Ising dimerized zigzag chain, with J₁, J₂, J₃, J₄ and h

Each cell of an infinite dimerized zigzag chain has spins a and b, each ±1. A prime marks a spin of the previous cell, and a double prime one of the cell before that. The energy is the sum over cells of w = J₁ab + J₂ab′ + J₃(aa′ + bb′) + J₄(aa″ + bb″) − h(a + b). Bound the least energy per cell, E₀, over all sequences, for (J₁, J₂, J₃, J₄, h) = (−4, 2, 1, 4, 4), (9, 9, 2, 6, 4) and (4, 4, 3, −1, 5).

Write a cell (a, b) as U = ++, X = +−, Y = −+ or D = −−. A sequence is a walk v → v′ on 16 states, the last two cells, and w(x) is the cost of appending x. For any function u, u(v′) − u(v) telescopes, so E₀ ≥ min [w + u(v′) − u(v)] over all steps. Any cycle's mean cost is an upper bound, and the best u reaches the minimum mean cycle.

For (−4, 2, 1, 4, 4), no step is cheaper than appending U to DD, so E₀ ≥ −4 − 2 − 2 − 8 − 8 = −24. Let fₖ(v) = min [w + fₖ₋₁(v′)], with f₀ = 0, be the least cost of k steps from v.

v | w(U) | w(X) | w(Y) | w(D) | f₁ | f₂ | f₃ | f₄
UU | 0 | 6 | 2 | −8 | −8 | −16 | −32 | −48
UX | −6 | 4 | 4 | −2 | −6 | −18 | −34 | −42
UY | −2 | 4 | 4 | −6 | −6 | −22 | −38 | −46
UD | −8 | 2 | 6 | 0 | −8 | −24 | −40 | −48
XU | −8 | 14 | −6 | 0 | −8 | −16 | −28 | −44
XX | −14 | 12 | −4 | 6 | −14 | −22 | −30 | −42
XY | −10 | 12 | −4 | 2 | −10 | −18 | −30 | −38
XD | −16 | 10 | −2 | 8 | −16 | −32 | −40 | −48
YU | −8 | −2 | 10 | 0 | −8 | −16 | −24 | −40
YX | −14 | −4 | 12 | 6 | −14 | −22 | −30 | −42
YY | −10 | −4 | 12 | 2 | −10 | −18 | −30 | −38
YD | −16 | −6 | 14 | 8 | −16 | −32 | −40 | −48
DU | −16 | 6 | 2 | 8 | −16 | −24 | −32 | −48
DX | −22 | 4 | 4 | 14 | −22 | −30 | −38 | −50
DY | −18 | 4 | 4 | 10 | −18 | −26 | −34 | −42
DD | −24 | 2 | 6 | 16 | −24 | −40 | −48 | −56

Cutting the walk into free pieces of k steps gives E₀ ≥ min fₖ/k = −24, −20, −16, −14. Karp's algorithm finds the cycle (UUDD), which gives E₀ ≤ −12, leaving gaps of 43%, 29%, 14%, 7.1%. Gaps are relative to the full range of the energy per cell, from the minimum to the maximum mean cycle, 28. Take u = min [fₖ + 12k] over k = 0 to 4. Then no excess Δ = w + u(v′) − u(v) + 12 is negative:

v | u | Δ(U) | Δ(X) | Δ(Y) | Δ(D)
UU | 0 | 12 | 18 | 12 | 0
UX | 0 | 6 | 14 | 16 | 2
UY | −2 | 12 | 16 | 18 | 0
UD | −4 | 4 | 8 | 16 | 0
XU | 0 | 4 | 26 | 4 | 8
XX | −2 | 0 | 24 | 10 | 12
XY | 0 | 2 | 22 | 8 | 6
XD | −8 | 0 | 20 | 12 | 12
YU | 0 | 4 | 10 | 20 | 8
YX | −2 | 0 | 8 | 26 | 12
YY | 0 | 2 | 6 | 24 | 6
YD | −8 | 0 | 4 | 28 | 12
DU | −4 | 0 | 22 | 16 | 20
DX | −10 | 0 | 24 | 26 | 28
DY | −6 | 0 | 20 | 22 | 20
DD | −16 | 0 | 20 | 28 | 28

Δ vanishes along DD → DU → UU → UD → DD, which repeats (UUDD), so E₀ = J₁ − 2J₄ = −12. No other cycle ties. A cheapest fault, …(UUDD) UUDUUDD (UUDD)…, pays 4 on UD → DU. Now vary J₃ alone. As E₀ is concave, certificates at the crossings and limits (not shown) prove the whole table.

a ground state | E₀ | range
(U) | 2J₃ − 2 | J₃ ≤ −5
(UUDD) | −12 | −5 ≤ J₃ ≤ 3
(UUD) | (−30 − 2J₃)/3 | 3 ≤ J₃ ≤ 9
(UD) | 2 − 2J₃ | J₃ ≥ 9

For (9, 9, 2, 6, 4), no step is cheaper than appending Y to XU, so E₀ ≥ −9 − 9 − 12 = −30.

v | w(U) | w(X) | w(Y) | w(D) | f₁ | f₂ | f₃ | f₄
UU | 26 | 0 | −18 | −8 | −18 | −32 | −52 | −76
UX | 4 | −14 | −4 | 14 | −14 | −30 | −56 | −72
UY | 22 | −4 | −14 | −4 | −14 | −34 | −56 | −84
UD | 0 | −18 | 0 | 18 | −18 | −38 | −68 | −82
XU | 14 | 12 | −30 | 4 | −30 | −44 | −64 | −86
XX | −8 | −2 | −16 | 26 | −16 | −42 | −58 | −84
XY | 10 | 8 | −26 | 8 | −26 | −42 | −68 | −84
XD | −12 | −6 | −12 | 30 | −12 | −30 | −56 | −70
YU | 14 | −12 | −6 | 4 | −12 | −26 | −42 | −68
YX | −8 | −26 | 8 | 26 | −26 | −42 | −68 | −84
YY | 10 | −16 | −2 | 8 | −16 | −42 | −58 | −84
YD | −12 | −30 | 12 | 30 | −30 | −50 | −80 | −94
DU | 2 | 0 | −18 | 16 | −18 | −32 | −52 | −74
DX | −20 | −14 | −4 | 38 | −20 | −50 | −64 | −84
DY | −2 | −4 | −14 | 20 | −14 | −30 | −56 | −72
DD | −24 | −18 | 0 | 42 | −24 | −42 | −68 | −82

So E₀ ≥ min fₖ/k = −30, −25, −80/3, −47/2. Karp's algorithm finds the cycle (UYDX), which gives E₀ ≤ −21, leaving gaps of 14%, 6.3%, 9.0%, 4.0%. Gaps are relative to the full range, 63. Take u = min [fₖ + 21k] over k = 0 to 4. Then no excess Δ = w + u(v′) − u(v) + 21 is negative:

v | u | Δ(U) | Δ(X) | Δ(Y) | Δ(D)
UU | 0 | 47 | 21 | 3 | 8
UX | 0 | 16 | 7 | 12 | 35
UY | 0 | 43 | 12 | 7 | 0
UD | −5 | 26 | 0 | 26 | 39
XU | −9 | 44 | 42 | 0 | 29
XX | 0 | 4 | 19 | 0 | 47
XY | −5 | 36 | 29 | 0 | 17
XD | 0 | 9 | 7 | 9 | 46
YU | 0 | 35 | 9 | 15 | 20
YX | −5 | 9 | 0 | 29 | 52
YY | 0 | 31 | 0 | 19 | 12
YD | −17 | 26 | 0 | 50 | 63
DU | 0 | 23 | 21 | 3 | 32
DX | −8 | 0 | 15 | 20 | 67
DY | 0 | 19 | 12 | 7 | 24
DD | −5 | 2 | 0 | 26 | 63

Δ vanishes along DX → XU → UY → YD → DX, which repeats (UYDX), so E₀ = −J₂ − 2J₄ = −21. The only other such cycle, (XXYY), shares no state with it, so there is no residual entropy. Now vary J₃ alone.

a ground state | E₀ | range
(X) | 2J₃ − 6 | J₃ ≤ −17/2
(UYYXX) | (2J₃ − 98)/5 | −17/2 ≤ J₃ ≤ −7/2
(UYDX) | −21 | −7/2 ≤ J₃ ≤ 25/2
(UYX) | (−38 − 2J₃)/3 | 25/2 ≤ J₃ ≤ 37/2
(UD) | 12 − 2J₃ | J₃ ≥ 37/2

For (4, 4, 3, −1, 5), no step is cheaper than appending U to UD, so E₀ ≥ 4 − 4 − 6 − 2 − 10 = −18.

v | w(U) | w(X) | w(Y) | w(D) | f₁ | f₂ | f₃ | f₄
UU | 2 | 0 | −8 | 6 | −8 | −14 | −24 | −30
UX | −12 | −2 | −6 | 20 | −12 | −18 | −26 | −34
UY | −4 | −6 | −2 | 12 | −6 | −16 | −22 | −32
UD | −18 | −8 | 0 | 26 | −18 | −26 | −34 | −42
XU | 4 | −2 | −6 | 4 | −6 | −14 | −22 | −30
XX | −10 | −4 | −4 | 18 | −10 | −16 | −24 | −32
XY | −2 | −8 | 0 | 10 | −8 | −18 | −24 | −34
XD | −16 | −10 | 2 | 24 | −16 | −24 | −32 | −40
YU | 4 | 2 | −10 | 4 | −10 | −16 | −26 | −32
YX | −10 | 0 | −8 | 18 | −10 | −16 | −26 | −32
YY | −2 | −4 | −4 | 10 | −4 | −14 | −20 | −30
YD | −16 | −6 | −2 | 24 | −16 | −24 | −32 | −40
DU | 6 | 0 | −8 | 2 | −8 | −16 | −24 | −32
DX | −8 | −2 | −6 | 16 | −8 | −14 | −24 | −30
DY | 0 | −6 | −2 | 8 | −6 | −16 | −22 | −32
DD | −14 | −8 | 0 | 22 | −14 | −22 | −30 | −38

So E₀ ≥ min fₖ/k = −18, −13, −34/3, −21/2. Karp's algorithm finds the cycle (UD), which gives E₀ ≤ −8, leaving gaps of 33%, 17%, 11%, 8.3%. Gaps are relative to the full range, 30. Take u = min [fₖ + 8k] over k = 0 to 4. Then no excess Δ = w + u(v′) − u(v) + 8 is negative:

v | u | Δ(U) | Δ(X) | Δ(Y) | Δ(D)
UU | 0 | 10 | 4 | 0 | 4
UX | −4 | 0 | 8 | 4 | 24
UY | 0 | 2 | 0 | 6 | 12
UD | −10 | 0 | 10 | 18 | 38
XU | 0 | 12 | 2 | 2 | 2
XX | −2 | 0 | 4 | 4 | 20
XY | −2 | 6 | 0 | 10 | 12
XD | −8 | 0 | 6 | 18 | 34
YU | −2 | 14 | 8 | 0 | 4
YX | −2 | 0 | 8 | 0 | 20
YY | 0 | 4 | 2 | 4 | 10
YD | −8 | 0 | 10 | 14 | 34
DU | 0 | 14 | 4 | 0 | 0
DX | 0 | 0 | 4 | 0 | 16
DY | 0 | 6 | 0 | 6 | 8
DD | −6 | 0 | 6 | 14 | 30

Δ vanishes along UD → DU → UD, which repeats (UD), so E₀ = J₁ − J₂ − 2J₃ + 2J₄ = −8. The only other such cycle, (XY), shares no state with it, so there is no residual entropy. Now vary h ≥ 0 alone.

a ground state | E₀ | range
(UD) | −8 | 0 ≤ h ≤ 6
(UX) | −2 − h | 6 ≤ h ≤ 14
(U) | 12 − 2h | h ≥ 14